Four electrons on a sphere around a monopole

Four electrons move on a continuous sphere of radius R = 2 bohr, pierced evenly by four flux quanta (all Landau levels, no Zeeman term). In units of R and ħ²/mR², and with kinetic momenta π, H = Σ½πᵢ² + ΣV over six pairs, with V = 2/r along the chord r. E is the lowest level with S = 1, L = 5.

Bounds are rounded outwards (lower ones down, upper ones up). Gaps come from the printed numbers.

Shells l = 2, 3, 4, 5, … have energies 1, 4, 8, 13, … This symmetry first occurs in the configuration (2)⁴, and has 1, 6, 14, 8, 11, 31, 12, … multiplets at kinetic energies 4, 7, 10, 11, 13, 14, 16, … So r ≤ 2 gives E ≥ 4 + 6 × 1 = 10.

In Legendre polynomials 1/r = ΣPₖ and r = 4/3 − (4/5)P₁ − (4/21)P₂ − (4/45)P₃ − (4/77)P₄ − … By exchange symmetry and angular momentum J, that state and the first of some other symmetries have these numbers of pairs.
pair | J | ⟨1/r⟩ = ⟨P₀⟩ + ⟨P₁⟩ + … | ⟨r⟩ | S = 1, L = 5 | S = 1, L = 4 | S = 0, L = 6 | S = 0, L = 3
(2)², antisymmetric | 1 | 1 − 5/9 + 1/7 + 0 − 1/189 = 110/189 | 520/297 | 3/5 | 11/10 | 0 | 3/2
(2)², antisymmetric | 3 | 1 + 0 − 8/49 − 5/196 − 1/1764 = 715/882 | 2210/1617 | 17/5 | 29/10 | 3 | 3/2
(2)², symmetric | 2 | 1 − 1/3 − 3/49 + 2/49 + 1/441 = 286/441 | 2600/1617 | 2/7 | 9/14 | 3/7 | 3/2
(2)², symmetric | 4 | 1 + 4/9 + 4/49 + 1/196 + 1/15876 ≈ 1.5312 | 0.96177 | 12/7 | 19/14 | 18/7 | 3/2
For S = 1, L = 5, first order is 4 + 2 × (0.3492 + 2.7562 + 0.1853 + 2.6249), so E ≤ 15.832. Bazley's V ≥ Π(ΠV⁻¹Π)⁻¹Π, with Π projecting on this configuration, puts 1/⟨r⟩ for ⟨1/r⟩, giving 4 + 2 × (0.3427 + 2.4877 + 0.1777 + 1.7824) ≈ 13.581, but the untouched levels start at 7, so only that much is proved.

Projecting V + c on all products under a kinetic cut leaves the others above cut − 6c. For example 1/(V + 1.7) ≈ 0.301 − 0.103P₁ − 0.0521P₂ − 0.0310P₃ − … Against Rayleigh–Ritz there, relative to the Coulomb shift 10.5:
cut | multiplets | c | lower | upper | gap | time
10 | 7 | 0 | 10.000 | 14.849 | 46% | 20 ms
14 | 40 | 0 | 14.000 | 14.575 | 5.5% | 70 ms
17 | 83 | 0.4 | 14.235 | 14.503 | 2.6% | 0.14 s
20 | 175 | 0.9 | 14.287 | 14.470 | 1.7% | 0.37 s
25 | 354 | 1.7 | 14.318 | 14.454 | 1.3% | 1.4 s
At the last cut c = 0 would give 14.291. Altogether 14.318 ≤ E ≤ 14.454. In the trial state's main configurations, the projected (and trial) state has weight 0.804 (0.766) in (2)⁴, 0.167 (0.191) in (2)³(3), 0.018 (0.026) in (2)²(3)², 0.004 (0.006) in (2)²(3)(4) and 0.004 (0.005) in (2)³(4), and its pairs average P₁ ≈ −0.089 (−0.096), P₂ ≈ −0.083 (−0.089) and P₃ ≈ −0.016 (−0.022).

The same method encloses those other symmetries' lowest levels.
symmetry | first in | first order | lowest level | against E
S = 1, L = 4 | (2)⁴ | 4 + 2 × (0.6402 + 2.3509 + 0.4169 + 2.0781) ≈ 14.972 | [13.79, 13.94] | 0.378 to 0.664 below
S = 0, L = 6 | (2)⁴ | 4 + 2 × (2.4320 + 0.2779 + 3.9374) ≈ 17.295 | [15.10, 15.31] | 0.646 to 0.992 above
S = 0, L = 3 | (2)⁴ | 4 + 2 × (0.8730 + 1.2160 + 0.9728 + 2.2968) ≈ 14.717 | [13.53, 13.68] | 0.638 to 0.924 below